Is there a bond in the 8hπ state of FH⁹⁺?

An electron in ℝ³ has H = −½Δ − 9/r_A − 1/r_B in atomic units, with A and B fixed R apart. In ξ = (r_A+r_B)/R and η = (r_B−r_A)/R, the level that becomes 8h in the united atom, 8hπ, has axial angular momentum m = 1, 2 nodes in ξ and 4 nodes in η. With its energy E(R), does W = E + 9/R have a well, or dip under its limit at infinite R?

Bounds are rounded outwards (lower ones down, upper ones up), with distances after "good to" rounded up. The percentage and the limit on t come from the printed numbers, and are rounded down.

4pπ, 5dπ, 6fπ, 7gπ and 8hπ never cross, so at large R they end at −81/32 (n = 4 on A), −81/50 (n = 5 on A), −9/8 (n = 6 on A), −81/98 (n = 7 on A) and −81/128 (n = 8 on A), 8hπ with parabolic numbers n₁ = 2, n₂ = 4. There W ≈ −81/128 + 8/R − 8/(3R²) + 416/(27R³) (uncertified), which repels at long range through the charges 1 and 8 of the fragments.

With E = −2p²/R², 2r_Ar_B(H−E) is the sum of X = −∂(ξ²−1)∂ + 1/(ξ²−1) + p²(ξ²−1) − 10Rξ on ξ > 1 and Y = −∂(1−η²)∂ + 1/(1−η²) + p²(1−η²) − 8Rη on |η| < 1. X's third eigenvalue α and Y's fifth β grow with p and cancel at the level, so 8hπ lies above a trial energy exactly when α + β > 0 there. On Laguerre and Legendre series, X and Y are diagonal plus a sum of squares. Dropping the squares beyond a cut gives exact floors under α and β, and zeroing the coefficients beyond it gives ceilings. At R = 68, cuts at N Laguerre and L Legendre terms give:
N | L | W ≥ | W ≤ | above −81/128?
4 | 20 | −1.296 | −0.372 | undecided
4 | 23 | −0.939 | −0.437 | undecided
4 | 26 | −0.618 | −0.484 | yes
4 | 29 | −0.542 | −0.507 | yes
4 | 32 | −0.520 | −0.514 | yes
4 | 35 | −0.517 | −0.515 | yes

By the virial theorem the product RE falls as R grows, with slope −⟨−½Δ⟩. So a floor under E at R keeps W ≥ −81/128 inwards as far as (RE + 9)/(−81/128). From R = 80:
E(80) ≥ −0.646, so RW ≥ 80×(−0.646) + 9 = −42.68, good to 68.
E(68) ≥ −0.649, so RW ≥ 68×(−0.649) + 9 = −35.132, good to 56.
E(56) ≥ −0.652, so RW ≥ 56×(−0.652) + 9 = −27.512, good to 44.
E(44) ≥ −0.657, so RW ≥ 44×(−0.657) + 9 = −19.908, good to 32.
E(32) ≥ −0.667, so RW ≥ 32×(−0.667) + 9 = −12.344, good to 20.
E(20) ≥ −0.687, so RW ≥ 20×(−0.687) + 9 = −4.74, good to 8.
E(8) ≥ −0.762, so RW ≥ 8×(−0.762) + 9 = 2.904, which isn't negative.
These 7 steps (60 ms) prove W ≥ −81/128 for all R ≤ 80. They exclude neither a well above −81/128 nor one beyond 80. The 8/R alone would allow steps of 8/(81/128) ≈ 12.6; the first is 12, and the shortest but the last 12.

At R = 68, E ≤ −0.6480 lies at least 0.0151 under −81/128, which is at least 11.4% of the repulsion 9/68. Multiplying both charges by t and dividing R by t multiplies E by t² and the repulsion by t³, so 8hπ would dip under its limit for t < 0.114.